Moment hierarchy for a Kitaev–Heisenberg-type model on the honeycomb lattice, K = (−1, −1, −1, −1), J = 0.2

Spins 1/2 with Pauli matrices σ = (X, Y, Z) sit on the infinite honeycomb lattice. Its 2D cell has six sites (A1, A2, B1, B2, C1, C2), and A2(1,0) is A2 shifted by (1,0) cells. Each cell's nine bonds form four symmetry classes:
class 1, K₁ = −1: x-bond A1–A2(1,0); y-bond A1–A2 (making chains)
class 2, K₂ = −1: x-bonds B1–C1(1,0), B2–C2(−1,0); y-bonds B1–C1, B2–C2 (making chains)
class 3, K₃ = −1: z-bonds A1–B1, A2–B2(0,1) (making dimers)
class 4, K₄ = −1: z-bond C1–C2 (making dimers)
H = Σ K σᵞᵢσᵞⱼ + J Σ σᵢ·σⱼ counts each bond once, with J = 0.2. Here γ is the bond's own axis. Bound the ground-state energy per site, e.

Bounds and proved ranges are rounded outwards (lower ends down, upper ends up). Gaps and percentages come from the printed numbers.

Let k₁, k₂, k₃, k₄ be the means of ⟨σᵞσᵞ⟩ over each class and c₁, c₂, c₃, c₄ those of ⟨σ·σ⟩ over each class. Then e = −(1/3)k₁ − (2/3)k₂ − (1/3)k₃ − (1/6)k₄ + (1/15)c₁ + (2/15)c₂ + (1/15)c₃ + (1/30)c₄. A symmetry that permutes the bonds' axes permutes X, Y and Z with them, by a rotation that includes time reversal if the permutation is odd. One bond is diagonal in Bell states, with levels 0.4, 1.2, −0.8, −0.8. Term by term, e ≥ −(3/2) × 0.8 = −1.2000.

Any state bounds e from above. These repeat a unit along the given cell vectors, perhaps with commuting or disjoint gates on top, so that interval arithmetic can evaluate them on the infinite lattice.
optimized unit | repeated by | e ≤
twelve unentangled spins | (1,0) (1,−2) | −0.6 + 10⁻⁶
twelve spins with 18 commuting gates exp(−iθSᶻSᶻ), one a bond, in local axes | (1,0) (1,−2) | −0.6853
one 14-site and one 10-site cluster | (4,0) (1,−1) | −0.6712
one 15-site and one 9-site cluster joined by six 4-site gates | (2,0) (0,2) | −0.6900

The matrix ⟨P†Q⟩ over any list of operators is positive semidefinite in every state. A ground state averaged over symmetries keeps its energy, so entries can be equated under translations and 4 point operations, and many vanish or coincide by spin symmetries and time reversal. Optimizing over the remaining entries, or moments, is a semidefinite program, whose dual certificate is verified in interval arithmetic. Lists are centred on A1, B1 and C1, with 1 included, and reach is the sum of an operator's sites' distances from the centre, in bonds. For example, with A1, A2(1,0), A2, B1 as sites 0 to 3, the matrix's real part includes
P \ Q | X₀ | X₁ | X₂ | iZ₀Y₂ | iZ₀Y₃
X₀ | 1 | k₁ | ⟨X₀X₂⟩ | k₁ | ⟨Y₀Y₃⟩
X₁ | k₁ | 1 | ⟨X₁X₂⟩ | 0 | 0
X₂ | ⟨X₀X₂⟩ | ⟨X₁X₂⟩ | 1 | −⟨Z₀Z₂⟩ | 0
iZ₀Y₂ | k₁ | 0 | −⟨Z₀Z₂⟩ | 1 | ⟨Y₂Y₃⟩
iZ₀Y₃ | ⟨Y₀Y₃⟩ | 0 | 0 | ⟨Y₂Y₃⟩ | 1

rung | operators added (how many at each centre) | moments | e ≥ | relative gap to −0.6900 | seconds
1 | X, Y, Z to reach 1 (12+12+12); H's own bond strings to reach 1 (9+9+9) | 25 | −0.7986 | 16% | <0.1
2 | X, Y, Z to reach 2 (30+30+30); H's own bond strings to reach 3 (27+27+27) | 321 | −0.7986 | 16% | <0.1
3 | other Pauli strings on bonds to reach 1 (18+18+18) | 321 | −0.7524 | 9.0% | <0.1
4 | products of spins two steps apart to reach 2 (81+81+81) | 1054 | −0.7415 | 7.5% | 0.4
5 | three-spin products to reach 2 (81+81+81) | 1054 | −0.7358 | 6.6% | 0.5
6 | X, Y, Z to reach 4 (93+93+93); H's own bond strings to reach 7 (108+108+108); other Pauli strings on bonds to reach 3 (54+54+54); three-spin products to reach 3 (243+243+243) | 6843 | −0.7142 | 3.5% | 55
Three-spin products live on connected triples.

Starting from rung 5's −0.7358, each group of operators is either dropped or extended by one shell, and the extensions' gains were used to choose rung 6:
operators | e ≥ if dropped | next reach (how many) | moments | e ≥ if extended
X, Y, Z | −0.7358 | 3 (57+57+57) | 1682 | −0.7335
H's own bond strings | −0.7401 | 5 (63+63+63) | 2090 | −0.7242
other Pauli strings on bonds | −0.7358 | 3 (54+54+54) | 1712 | −0.7328
products of spins two steps apart | −0.7422 | not run | – | –
three-spin products | −0.7415 | 3 (243+243+243) | 1712 | −0.7172
Dropping products of spins two steps apart costs most, 0.0064 or 14% of that rung's gap. Of the extensions that were run, that of three-spin products gains most, 0.0186 or 41% of that rung's gap. Adding other Pauli strings on bonds gained 0.0462 at first, but none of that is lost by dropping them now.

Rung 6 raises the −1.2000 found by hand to −0.7142, with a separate certificate that isn't printed. So −0.7142 ≤ e ≤ −0.6900, which is 0.0900 to 0.1142 below the unentangled state's −0.6. Diagonalizing 12 sites with periods (2,0) (1,−1) gives an uncertified −0.7012. Minimizing and maximizing a mean under rung 5 and e ≤ −0.6900 bounds it too.
symmetry-averaged mean | rung 6, uncertified | best trial state | proved range
k₁ | 0.510 | 0.295 | 0.119 to 0.696
k₂ | 0.509 | 0.295 | 0.186 to 0.691
k₃ | 0.505 | 0.824 | not run
k₄ | 0.506 | 0.824 | not run
c₁ | 0.164 | −0.315 | not run
c₂ | 0.163 | −0.315 | not run
c₃ | 0.159 | 0.798 | not run
c₄ | 0.157 | 0.797 | ≥ −1.265

At other values of J, rung 5 and a state with commuting gates, its repeating unit and angles chosen afresh for each row, give these bounds, beside some of the rung's uncertified means:
J | e ≥ | e ≤ | relative gap | c₁ | c₂ | c₃ | c₄
−0.4 | −1.3103 | −1.2325 | 6.3% | 0.85 | 0.85 | 0.85 | 0.85
−0.2 | −1.0675 | −0.9661 | 10% | 0.75 | 0.75 | 0.75 | 0.76
0 | −0.8661 | −0.7204 | 20% | 0.58 | 0.58 | 0.58 | 0.58
0.4 | −0.7163 | −0.7099 | 0.90% | −0.08 | −0.08 | −0.21 | −0.20
0.6 | −0.8226 | −0.8099 | 1.6% | −0.62 | −0.63 | −0.76 | −0.79
1 | −1.6307 | −1.3915 | 17% | −1.58 | −1.58 | −1.56 | −1.56